One electron on the bare nuclei of isocyanic acid

The 4 nuclei of CHNO are fixed by this idealized Z-matrix, in bohr and degrees:
N1
C2 N1 2.2
O3 C2 2.2 N1 180
H4 N1 1.95 C2 109
One nonrelativistic electron in ℝ³ has H = −½Δ − Σ Zᵢ/rᵢ in atomic units. We enclose the deepest levels of this ion, CHNO²¹⁺.

Bounds are rounded outwards (lower ones down, upper ones up). Percentages come from the printed numbers.

Near a nucleus Z, the other 3 attract by Φ + U₁ + U₂ + …, where the multipole Uₗ has the angular mean square (Mₗrˡ)²/(2l+1), so M₁ is the field. Its 1s level should be near e = −Z²/2 − Φ. Distances are shown rounded, but all sums use them unrounded.
N1: Φ = 6/2.2 + 8/4.4 + 1/1.95 ≈ 5.058, so e ≈ −29.558. The fields, 1.2 from C2, 0.41 from O3 and 0.26 from H4, combine to M₁ = 1.59; M₂ = 0.624 and M₃ = 0.312.
C2: Φ = 7/2.2 + 8/2.2 + 1/3.38 ≈ 7.114, so e ≈ −25.114. The fields, 1.7 from O3, 1.4 from N1 and 0.087 from H4, combine to M₁ = 0.142; M₂ = 1.42 and M₃ = 0.042.
O3: Φ = 7/4.4 + 6/2.2 + 1/5.36 ≈ 4.505, so e ≈ −36.505. The fields, 1.2 from C2, 0.36 from N1 and 0.035 from H4, combine to M₁ = 1.63; M₂ = 0.651 and M₃ = 0.276.

Cutting space into disjoint balls and their exterior, with Neumann conditions, lowers every level. For a nucleus alone in a ball of radius d, the slopes of hydrogen's regular s and p solutions at Zd give floors, in units of Z²: O (d = 1) has its first two levels above −0.501×64 and −0.159×64; N (d = 0.8) has its first two levels above −0.503×49 and −0.181×49; C (d = 0.8) has its first two levels above −0.509×36 and −0.193×36; H (d = 0.6) has no level under −2.557. In C2's ball the others attract by at most Σ Z/(distance − 0.8) ≈ 7/1.4 + 8/1.4 + 1/2.58, which rounds up to 11.2. The exterior's potential is harmonic, so it is lowest on some ball's surface. For each ball, here are that attraction, the floors under its first two levels, and the floor under the potential on its surface.
ball | others | first | second | surface
N1 | 7.4 | −32.1 | −16.3 | −16.2
C2 | 11.2 | −29.6 | −18.2 | −18.7
O3 | 7.3 | −39.4 | −17.5 | −15.3
H4 | 9.1 | −11.7 | – | −10.8
So at most 3 levels lie under ρ = −18.7, set by C2's surface, and the ground energy is at least −39.4, against −242 for the united atom.

With that count, Temple's lower bound lies about σ²/(−18.7 − e) under the energy of a trial function with variance σ². A plain 1s has σ² ≈ M₁²/Z² + 9M₂²/2Z⁴ + 45M₃²/Z⁶. The factor 1 + Σ Uₗ(1/(lZ²) + r/((l+1)Z)), over l ≤ L, cancels those multipoles and gains about 9M₁²/4Z⁴ + 15M₂²/2Z⁶ + 525M₃²/8Z⁸.
N1: σ² ≈ 1.59²/49 + 0.624²/534 + 0.312²/2614 ≈ 0.052, and with every remainder bounded it is at most 0.053, costing 0.053/10.9 = 0.0049. Polarizing gains 0.0024 + 2.5×10⁻⁵ + 1.1×10⁻⁶, and leaves σ² ≤ 0.0011, 0.00012, 6.1×10⁻⁵ for L = 1, 2, 3.
C2: σ² ≈ 0.142²/36 + 1.42²/288 + 0.042²/1037 ≈ 0.0076, and with every remainder bounded it is at most 0.0081, costing 0.0081/6.41 = 0.0013. Polarizing gains 3.5×10⁻⁵ + 0.00032 + 6.9×10⁻⁸, and leaves σ² ≤ 0.0075, 0.00014, 0.00014 for L = 1, 2, 3.
O3: σ² ≈ 1.63²/64 + 0.651²/910 + 0.276²/5825 ≈ 0.042, and with every remainder bounded it is at most 0.043, costing 0.043/17.8 = 0.0024. Polarizing gains 0.0015 + 1.2×10⁻⁵ + 3.0×10⁻⁷, and leaves σ² ≤ 0.00062, 3.9×10⁻⁵, 2.1×10⁻⁵ for L = 1, 2, 3.

Lehmann's method treats the 3 functions together: if (H−λ)(H−ρ) is negative on the span of m of them, m levels lie between λ and ρ. Terms between sites are bounded by Cauchy–Schwarz. This and Ritz's upper bounds take 0.2 s of interval arithmetic. The table has each level's enclosure without polarization, its widths before rounding as L grows, and the best enclosure.
level | near | L=0 | widths at L=1, 2, 3 | best | width/Φ
1 | O3 | [−36.5071, −36.5046] | 3×10⁻⁵, 2×10⁻⁶, 1×10⁻⁶ | [−36.506171, −36.506169] | 4×10⁻⁵%
2 | N1 | [−29.5632, −29.5582] | 0.0001, 1×10⁻⁵, 5×10⁻⁶ | [−29.560680, −29.560674] | 0.0001%
3 | C2 | [−25.1152, −25.1138] | 0.001, 3×10⁻⁵, 3×10⁻⁵ | [−25.11428, −25.11424] | 0.0006%

To more digits N1's e is in [−29.5582751, −29.5582750], so level 2 lies between 0.00239 and 0.00241 below it. The balls' −39.4 was 7.9% too low.